The transverse-field Ising model on a polyhedron of 5 triangles and 3 pentagons, at Γ = 4

With Pauli matrices on 9 sites, H = C − Γ Σ Xᵢ and C = Σ J ZᵢZⱼ over 15 bonds:
J = 1 on 1–2, 1–3, 1–6, 2–3, 2–8, 3–4, 4–5, 4–9, 5–6, 5–7, 5–9, 6–7, 7–8, 7–9, 8–9
Bound the lowest energy E₀.

Bounds are rounded outwards (lower ones down, upper ones up), and the values g(b) are rounded down before they are summed. Errors come from the printed bounds.

C is least, −7, in 18 configurations, such as {1,2,4,7} down, which frustrates 1–2, 5–6, 5–9, 8–9. So −7 − 9×4 = −43 ≤ E₀ ≤ −36, the energy with every X = 1. Give each site half of its bonds' energy, of size at most ½Σ|J|. Xᵢ anticommutes with that, so E₀ ≥ −6×√(4² + 1.5²) − 3×√(4² + 2²) ≥ −39.049.

No off-diagonal element is positive, so E₀ ≥ min Hψ/ψ over configurations, for any ψ > 0 (Barta). Take ψ = r^(C/2) with r = 0.8932. If flipping site i raises C by 2bᵢ, then Hψ/ψ = Σ g(bᵢ) with g(b) = −b/2 − 4×0.8932ᵇ, which is at least −4.546 at b = 4, −4.351 at 3, −4.192 at 2, −4.073 at 1, −4 at 0, −3.979 at −1, −4.014 at −2, −4.114 at −3, −4.285 at −4. The worst configuration at each value of C:
C | configurations | down spins of the worst | Hψ/ψ
−7 | 18 | {1,2,4,7} | g(4) + 2g(3) + 4g(1) + 2g(0) ≥ −37.54
−5 | 60 | {1,4,7} | g(4) + 2g(3) + 2g(1) + 2g(0) + 2g(−1) ≥ −37.352
−3 | 92 | {2,4,6} | 3g(3) + 2g(1) + g(0) + g(−1) + 2g(−2) ≥ −37.206
−1 | 102 | {1,3,5} | g(4) + 5g(1) + 2g(−2) + g(−3) ≥ −37.053
1 | 96 | {1,2,4} | 2g(3) + 2g(1) + 2g(−1) + 2g(−2) + g(−4) ≥ −37.119
3 | 68 | {1,4} | 2g(3) + g(1) + 2g(−1) + 2g(−2) + g(−3) + g(−4) ≥ −37.16
5 | 36 | {1,3,4} | 3g(1) + 2g(−1) + 2g(−2) + g(−3) + g(−4) ≥ −36.604
7 | 24 | {1,2} | 3g(1) + 2g(−1) + g(−3) + 3g(−4) ≥ −37.146
9 | 14 | {1} | g(3) + 3g(−1) + 2g(−3) + 3g(−4) ≥ −37.371
15 | 2 | {} | 6g(−3) + 3g(−4) ≥ −37.539
So Barta's bound is E₀ ≥ −37.54.

The eigenvector certifies −36.84140 ≤ E₀ ≤ −36.84139. It has mean X ≈ 0.98, and weight ≈ 0.077 on the 18 minima of C. Optimized Barta and Rayleigh bounds, with sizes counted after symmetry, and errors from that upper end relative to the 0.84139 that it gains below −36:
  log ψ ∝ C (1 parameter): −37.537 (83%) and −36.8366 (0.57%)
  a weight per bond (4 parameters): −37.383 (64%) and −36.8376 (0.45%)
  + ZᵢZⱼ at distance 2 (8 parameters): −36.920 (9.3%) and −36.84128 (0.013%)
  + all ZᵢZⱼ (9 parameters): −36.877 (4.2%) and −36.84137 (<0.01%)
  + any function of each bᵢ (13 parameters): −36.8476 (0.74%) and −36.84139 (<0.01%)
Minimizing ⟨H⟩ subject only to ⟨O†O⟩ ≥ 0 needs no enumeration. It gives −36.854 (1.5%; 30 moments) with O spanned by 1 and single Paulis, −36.854 (1.5%; 65 moments) with bond ZZ too and −36.84153 (0.017%; 389 moments, 0.4 s) with all bond strings.

The two simple lower bounds at other fields, each retuned, with wC shared out among the sites and the rest bounded by C's minimum:
Γ | w | anticommutation ≥ | r | Barta ≥ | E₀ ≤
0.25 | 0.1 | −9.01 | 0.51 | −8.10 | −7.60
1 | 0.3 | −14.98 | 0.716 | −12.87 | −11.68
3 | 0.95 | −30.94 | 0.865 | −28.95 | −28.08
10 | 1 | −91.27 | 0.953 | −90.70 | −90.35